Ising chain, with J₁, J₂, J₃ and h

An infinite chain has spins σ = ±1. The energy is the sum over i of w = J₁σᵢ₋₁σᵢ + J₂σᵢ₋₂σᵢ + J₃σᵢ₋₃σᵢ − hσᵢ. Bound the least energy per site, E₀, over all sequences, for (J₁, J₂, J₃, h) = (4, 3, 3, 6), (1, 2, 1, 2) and (−4, 3, 4, 6).

A sequence is a walk v → v′ on 8 states, the last three symbols, and w(x) is the cost of appending x. For any function u, u(v′) − u(v) telescopes, so E₀ ≥ min [w + u(v′) − u(v)] over all steps. Any cycle's mean cost is an upper bound, and the best u reaches the minimum mean cycle.

For (4, 3, 3, 6), no step is cheaper than appending + to −−−, so E₀ ≥ −4 − 3 − 3 − 6 = −16.

v | w(+) | w(−)
+++ | 4 | −4
++− | −4 | 4
+−+ | −2 | 2
+−− | −10 | 10
−++ | −2 | 2
−+− | −10 | 10
−−+ | −8 | 8
−−− | −16 | 16

Write the state as abd. A linear program finds the best polynomial u of each degree.
Karp's algorithm finds the cycle (+−), which gives E₀ ≤ −4. Gaps are relative to the full range of the energy per site, from the minimum to the maximum mean cycle, 20.
Degree 1, 3 coefficients: u = 3d gives E₀ ≥ −10, a gap of 30%.
Degree 2, 6 coefficients: u = 2a + 3b + 4d − 2ab − ad − 3bd gives E₀ ≥ −4. Then no excess Δ = w + u(v′) − u(v) + 4 is negative:

v | u | Δ(+) | Δ(−)
+++ | 3 | 8 | 0
++− | 3 | 4 | 0
+−+ | 7 | 0 | 0
+−− | −5 | 0 | 4
−++ | 5 | 0 | 4
−+− | 1 | 0 | 8
−−+ | 1 | 0 | 12
−−− | −15 | 4 | 20

Δ vanishes along −+− → +−+ → −+−, which repeats (+−), so E₀ = J₂ − J₁ − J₃ = −4. The only other such cycle, (+++−−), shares no state with it, so there is no residual entropy. Now vary h ≥ 0 alone. As E₀ is concave, certificates at the crossings and limits (not shown) prove the whole table.

a ground state | E₀ | range
(+−) | −4 | 0 ≤ h ≤ 6
(+++−−) | (−14 − h)/5 | 6 ≤ h ≤ 28/3
(+++−) | −h/2 | 28/3 ≤ h ≤ 20
(+) | 10 − h | h ≥ 20

For (1, 2, 1, 2), no step is cheaper than appending + to −−−, so E₀ ≥ −1 − 2 − 1 − 2 = −6.

v | w(+) | w(−)
+++ | 2 | −2
++− | 0 | 0
+−+ | −2 | 2
+−− | −4 | 4
−++ | 0 | 0
−+− | −2 | 2
−−+ | −4 | 4
−−− | −6 | 6

Karp's algorithm finds the cycle (++−−), which gives E₀ ≤ −2. Gaps are relative to the full range, 8.
Degree 1, 3 coefficients: u = d gives E₀ ≥ −4, a gap of 25%.
Degree 2, 6 coefficients: u = b + d − ad gives E₀ ≥ −2. Then no excess Δ = w + u(v′) − u(v) + 2 is negative:

v | u | Δ(+) | Δ(−)
+++ | 1 | 4 | 0
++− | 1 | 0 | 0
+−+ | −1 | 4 | 4
+−− | −1 | 0 | 4
−++ | 3 | 0 | 0
−+− | −1 | 0 | 4
−−+ | 1 | 0 | 4
−−− | −3 | 0 | 8

Δ vanishes along +−− → −−+ → −++ → ++− → +−−, which repeats (++−−), so E₀ = −J₂ = −2. Other cycles, such as (+++−−), have no excess either. In all, 6 steps on 5 states lie on such cycles. The largest eigenvalue of their adjacency matrix is the root 1.1673 of x⁵ − x − 1, whose logarithm, 0.155, is the residual entropy per site. Now vary J₃ alone.

a ground state | E₀ | range
(++−) | (3J₃ − 5)/3 | J₃ ≤ −1/3
(++−−) | −2 | −1/3 ≤ J₃ ≤ 1
(+++−−) | (−7 − 3J₃)/5 | 1 ≤ J₃ ≤ 8/3
(+++−−−) | (−1 − 3J₃)/3 | J₃ ≥ 8/3

For (−4, 3, 4, 6), no step is cheaper than appending + to −−+, so E₀ ≥ −4 − 3 − 4 − 6 = −17.

v | w(+) | w(−)
+++ | −3 | 3
++− | 5 | −5
+−+ | −9 | 9
+−− | −1 | 1
−++ | −11 | 11
−+− | −3 | 3
−−+ | −17 | 17
−−− | −9 | 9

Karp's algorithm finds the cycle (+++−−−), which gives E₀ ≤ −19/3. Gaps are relative to the full range, 46/3.
Degree 1, 3 coefficients: u = 3b gives E₀ ≥ −11, a gap of 30%.
Degree 2, 6 coefficients: u = (9a + 9b + 9d − 2ab + 5bd)/3 gives E₀ ≥ −19/3. Then no excess Δ = w + u(v′) − u(v) + 19/3 is negative:

v | u | Δ(+) | Δ(−)
+++ | 10 | 10/3 | 0
++− | 2/3 | 38/3 | 0
+−+ | 2 | 2/3 | 28/3
+−− | −2/3 | 2/3 | 0
−++ | 16/3 | 0 | 38/3
−+− | −4 | 28/3 | 38/3
−−+ | −16/3 | 0 | 74/3
−−− | −8 | 0 | 46/3

Δ vanishes along −−− → −−+ → −++ → +++ → ++− → +−− → −−−, which repeats (+++−−−), so E₀ = (J₁ − J₂ − 3J₃)/3 = −19/3. No other cycle ties. A cheapest fault, …(+++−−−) +++−−+++−−− (+++−−−)…, pays 2/3 on +−− → −−+. Now vary h ≥ 0 alone.

a ground state | E₀ | range
(+++−−−) | −19/3 | 0 ≤ h ≤ 20/3
(+++−−) | (−25 − h)/5 | 20/3 ≤ h ≤ 10
(+) | 3 − h | h ≥ 10